Vibrational levels v = 0 to 4 of ⁷¹Ga₂

The ³Σ⁻ state of ⁷¹Ga₂, not rotating and with electron spin ignored, is modelled in cm⁻¹ on the whole line by

H = −0.8034 d²/dx² + V, V = 15300y² − 400y³ − 400y⁴ − 500y⁵ + 1800y⁶, y = 1 − e⁻ˣ < 1.

Here x = 1.3(r − 2.436) for a bond length r in Å, and the reduced mass 35.462 u gives the kinetic coefficient K = 0.8034. V was fitted to CCSD(T)/def2-TZVPP energies from 2.23 to 2.86 Å (rms error 0.4 cm⁻¹ about its unrounded minimum) and made to keep a single well outside that range; the rounded numbers define H.

Enclose the eigenvalues E₀ < … < E₄. Could a single Morse curve have these 5 levels? All claims are about this model, not about experiment.

Bounds, including derived ones and any figure marked "at least", are rounded outwards (lower ones down, upper ones up). Unless stated otherwise, widths and differences come from the printed numbers.

A lower bound on E₄ from a trial function needs one on E₅ first. The Morse curve M = 15060(y − 0.0004)² − 1 lies under V, since V − M ≈ 0.9976 + 12.05y + 240y² − 400y³ − 400y⁴ − 500y⁵ + 1800y⁶ is never negative for y ≤ 1 (Sturm's theorem). Its levels, 219.9048(v + ½) − 0.8034(v + ½)² − 1, are lower bounds by the min–max principle: E₀ ≥ 108.7, E₁ ≥ 327.0, E₂ ≥ 543.7, E₃ ≥ 758.8, E₄ ≥ 972.3 and E₅ ≥ 1184.1.

As trial functions take φ_v = exp(−(137.32 − v)x − 137.9e⁻ˣ) L_v^(274.64 − 2v)(275.8e⁻ˣ), with L a Laguerre polynomial. They are the eigenfunctions of a Morse curve close to 15278(y − 0.00058)², and their mean energies ε and variances σ² are rational. Kato's inequalities, ε − σ²/(β − ε) ≤ E_v ≤ ε + σ²/(ε − α) for E_(v−1) ≤ α < ε < β ≤ E_(v+1), pass each level's best bound so far to its neighbour. Going down, the first step is 980.38819 − 2.6790/(1184.1 − 980.38819) for E₄. Going up from E₀ ≤ 110.6516, the first step is 330.65916 + 1.423/220.00756 for E₁.

v | ε | σ² | lower | upper
0 | 110.65159 | 0.6989 | 110.6484 | 110.6516
1 | 330.65916 | 1.423 | 330.6526 | 330.6657
2 | 548.94578 | 1.289 | 548.9398 | 548.9517
3 | 765.51949 | 1.333 | 765.5132 | 765.5257
4 | 980.38819 | 2.6790 | 980.3750 | 980.4007

Lehmann's method uses all functions at once: if (H − λ)(H − 1184.1) is negative on a j-dimensional space, at least j levels lie between λ and 1184.1, and as at most 5 lie below that, E_(5−j) > λ. Take exp(−(133.32 + k)x − 137.9e⁻ˣ) for k = 0, …, N − 1, which span φ₀ to φ₄ at N = 5. With Ritz values from above, the widths, in parts per million of the fundamental (220.0 cm⁻¹), are as follows. The first row is the table above, and the others are taken before rounding. Only the first row's time includes optimizing the exponents.

functions | E₀ | E₁ | E₂ | E₃ | E₄ | time
one each | 15 | 60 | 54 | 57 | 120 | 600 ms
N = 5 | 0.0012 | 0.12 | 3.7 | 12 | 55 | 8 ms
N = 9 | <0.001 | <0.001 | <0.001 | 0.0042 | 0.31 | 20 ms
N = 13 | <0.001 | <0.001 | <0.001 | <0.001 | <0.001 | 10 ms

Combining the same 5 functions divides the width by 13000 for E₀, and by 2.2 for E₄. For v = 1 and 2, ε is provably below E_v (by up to 0.00089), so the mean alone would have been a false upper bound. The best of these enclosures for ⁷¹Ga₂, rounded outwards, are:

v | E_v | E_v − 2E_(v−1) + E_(v−2)
0 | [110.64857, 110.64858] | –
1 | [330.65919, 330.65920] | –
2 | [548.94667, 548.94668] | [−1.72316, −1.72312]
3 | [765.51875, 765.51876] | [−1.71542, −1.71538]
4 | [980.38305, 980.38306] | [−1.70780, −1.70776]

A Morse spectrum has equal second differences, so these levels are not one. Extrapolating it from the lowest three gives 6E₂ − 8E₁ + 3E₀ for v = 4. That lies in [980.35213, 980.35230], and is too low by at least 0.030 cm⁻¹.

Gaps and ratios use the printed bounds unless stated. Intermediate decimals and uncertified values are each rounded from full precision.